Whole electrons as constraints: LiSeH as the Se–H bond stretches, (6e, 7o)

The model geometry is Cs, with these bond lengths in Å: Li–Se 2.27; Se–H 1.47. Angle: H–Se–Li 91°. From there Se–H is set to r = 1.47, 2.9, 3.7 and 4.7 Å, the pieces moving rigidly. At each point H is the Coulomb Hamiltonian of 6 electrons in the 7 active orbitals of a ¹A′ CASSCF/cc-pVDZ solution, with 16 inner orbitals (12 a′, 4 a″) kept full. This finite model is defined by its integrals in double precision, and its lower bounds say nothing about the continuum.

The active orbitals are rotated to diagonalize their Löwdin population on one side of the bond, A (Li and Se), assigned to A if that exceeds ½, and made natural within each side. At 4.7 Å, A has orbitals 1, 2, 3, 4, 5 and 6 of these (Cs labels), where outer means beyond the valence shells:
1 (a″): Se 4pπ
2 (a′): on Se; Se 4p 81%, Se 4s 15%
3 (a′): Se 4p
4 (a″): outer Se d
5 (a′): outer Se d
6 (a′): outer Se d
7 (a′): H 1s

E(r) is H's lowest singlet eigenvalue, in millihartree (mEh) from −2407.945 hartree, and the stretching energy is E(4.7 Å) − E(1.47 Å). Do the density-matrix lower bounds share out fractions of an electron, and what does it buy to forbid that?

Energy bounds are rounded outwards (lower ones down, upper ones up). The gaps and percentages that follow come from the printed numbers.

⟨H⟩ is linear in the one- and two-electron density matrices (the moments), so its minimum under conditions that every state obeys is a lower bound, here certified in interval arithmetic. The minimizing moments are called the optimum. With annihilators a, occupations n = a†a and their total N, ⟨B†B⟩ ≥ 0 for any linear combination B of monomials aa (D), a†a† (Q) or a†a (G). For aaa (T1) or a†aa (T2), the three-electron terms cancel in ⟨B†B + BB†⟩ ≥ 0. The moments are spin-invariant, and obey the sum rules ⟨X(N − 6)⟩ = ⟨XS_z⟩ = 0 for X = 1 or a†a.

A count K, meaning a sum of occupations with integer coefficients, has integer eigenvalues, so ⟨(K − j)(K − j − 1)⟩ ≥ 0 for every whole j. This cut is linear in the moments. It says that if ⟨K⟩ has the fractional part f, then K's variance is at least f(1 − f), where G only asks for 0.

Full CI gives a numerically exact trial state Ψ, and a stretching energy of 120.04 mEh. Each lower bound below is followed by its gap to the trial energy, as a share of that. N_A counts the active electrons on A, and is listed by its mean and variance (rounded and uncertified).
r | E ≤ | N_A in Ψ | E ≥ by DQG | its N_A | E ≥ by DQG+T1+T2 | its N_A
1.47 Å | −0.170 | 4.995, 0.403 | −10.35 (8.5%) | 5.000, 0.388 | −0.327 (0.13%) | 4.995, 0.402
2.9 Å | 108.356 | 4.993, 0.067 | 101.86 (5.4%) | 4.993, 0.066 | 108.226 (0.11%) | 4.993, 0.067
3.7 Å | 118.516 | 4.999, 0.009 | 111.42 (5.9%) | 4.999, 0.009 | 118.360 (0.13%) | 4.999, 0.009
4.7 Å | 119.870 | 5.000, 0.001 | 112.52 (6.1%) | 5.000, 0.001 | 119.687 (0.15%) | 5.000, 0.001
At 4.7 Å neither optimum clearly breaks the cut for N_A, but other counts can still be too sharp.

At 4.7 Å, Ψ has the leading weights |2210001⟩ 0.977, |1111101⟩ 0.0055, |2010201⟩ 0.0031, |0212001⟩ 0.0025 (digits are occupations), and the mean occupations 1.99, 1.97, 1.00, 0.02, 0.02, 0.01, 1.00. The DQG optimum has 1.78, 1.96, 1.21, 0.02, 0.02, 0.02, 1.00. A search over coefficients 0 and ±1 now adds, at first one at a time, cuts that are violated by over 0.001 (n with no arrow counts both spins). Each line describes the optimum under the cuts above it, only the first few are shown, and a sum marked ≈ was taken before rounding. From DQG, each line's cut is the best of up to six tried.

From DQG, where E ≥ 112.52:
K = n₃↑ + n₄↓ + n₆↑ + n₇↑ − n₃↓ − n₄↑ − n₆↓ has the mean 0.500 and the variance 0.227, below 0.500×0.500 = 0.250 (in Ψ, 0.500 and 0.258). Imposing ⟨K(K − 1)⟩ ≥ 0 gives E ≥ 112.85, with 4.5% of the gap closed.
K = n₂↓ + n₃ + n₅↓ + n₆ has the mean 2.225 and the variance 0.160, below 0.225×0.775 = 0.174 (in Ψ, 2.003 and 0.008). Imposing ⟨(K − 2)(K − 3)⟩ ≥ 0 gives E ≥ 113.13, with 8.3% of the gap closed so far.
K = n₁ + n₂↑ + n₄ + n₅↑ − n₇ has the mean 1.789 and the variance 0.149, below 0.789×0.211 = 0.166 (in Ψ, 1.998 and 0.008). Imposing ⟨(K − 1)(K − 2)⟩ ≥ 0 gives E ≥ 113.19, with 9.1% of the gap closed so far.
K = n₂↑ + n₄↓ + n₅↑ + n₆↓ + n₇↑ − n₂↓ − n₄↑ − n₅↓ − n₆↑ has the mean 0.500 and the variance 0.237, below 0.500×0.500 = 0.250 (in Ψ, 0.500 and 0.270). Imposing ⟨K(K − 1)⟩ ≥ 0 gives E ≥ 113.31, with 11% of the gap closed so far.
K = n₃↑ + n₆↑ − n₆↓ has the mean 0.5938 and the variance 0.2375, below 0.5938×0.4062 = 0.2412 (in Ψ, 0.4989 and 0.2559). Imposing ⟨K(K − 1)⟩ ≥ 0 gives E ≥ 113.39, with 12% of the gap closed so far.

At 2.9 Å, the orbitals are 1 [Se 4pπ, a″], 2 [on Se, a′], 3 [Se 4p, a′], 4 [outer Se d, a″], 5 [outer Se d, a′], 6 [outer Se d, a′] and 7 [H 1s, a′], with the first 6 on A. Ψ has the leading weights |2210001⟩ 0.912, |2200002⟩ 0.035, |2220000⟩ 0.028, |1111101⟩ 0.0051, and the mean occupations 1.99, 1.97, 0.99, 0.02, 0.02, 0.01, 1.01. The DQG optimum has 1.96, 1.96, 1.02, 0.02, 0.02, 0.01, 1.01.

From DQG, where E ≥ 101.86:
K = n₁↑ + n₄↑ − n₄↓ has the mean 0.9777 and the variance 0.0166, below 0.9777×0.0223 = 0.0218 (in Ψ, 0.9929 and 0.0079). Imposing ⟨K(K − 1)⟩ ≥ 0 gives E ≥ 102.14, with 4.3% of the gap closed.
K = n₃↑ + n₆↑ + n₇↑ has the mean 1.0184 and the variance 0.0131, below 0.0184×0.9816 = 0.0181 (in Ψ, 1.0049 and 0.0051). Imposing ⟨(K − 1)(K − 2)⟩ ≥ 0 gives E ≥ 102.37, with 7.9% of the gap closed so far.
K = n₂↑ + n₃↓ + n₅↑ + n₆↓ has the mean 1.5084 and the variance 0.2439, below 0.5084×0.4916 = 0.2499 (in Ψ, 1.4953 and 0.2536). Imposing ⟨(K − 1)(K − 2)⟩ ≥ 0 gives E ≥ 102.55, with 11% of the gap closed so far.
K = n₁↑ + n₄↑ + n₇↑ − n₁↓ − n₄↓ has the mean 0.5037 and the variance 0.2457, below 0.5037×0.4963 = 0.2500 (in Ψ, 0.5034 and 0.2513). Imposing ⟨K(K − 1)⟩ ≥ 0 gives E ≥ 102.59, with 11% of the gap closed so far.
K = n₂↑ + n₅↑ + n₇↑ − n₂↓ − n₅↓ has the mean 0.5036 and the variance 0.2465, below 0.5036×0.4964 = 0.2500 (in Ψ, 0.5034 and 0.2515). Imposing ⟨K(K − 1)⟩ ≥ 0 gives E ≥ 102.66, with 12% of the gap closed so far.

The lower bounds after up to 26 such cuts each (at most 12 a round), with the share of each gap that the cut for N_A alone closes, and that all of them close (– if the search found none violated by over 0.001 at the start, or there was no gap):
r | DQG and cuts | N_A alone | all cuts | DQG+T1+T2 and cuts | N_A alone | all cuts
1.47 Å | −9.96 (8.2%) | – | 3.8% | −0.327 (0.13%) | – | –
2.9 Å | 102.67 (4.7%) | – | 12% | 108.226 (0.11%) | – | –
3.7 Å | 112.51 (5.0%) | – | 15% | 118.360 (0.13%) | – | –
4.7 Å | 113.69 (5.1%) | – | 16% | 119.687 (0.15%) | – | –

At 4.7 Å, DQG with cuts (7.3 s, the whole search included) is still looser than DQG+T1+T2 without (2.7 s). In this orbital space the stretching energy is at least 112.52 − (−0.170) = 112.69 mEh by DQG, and at least 119.687 − (−0.170) = 119.857 by DQG+T1+T2.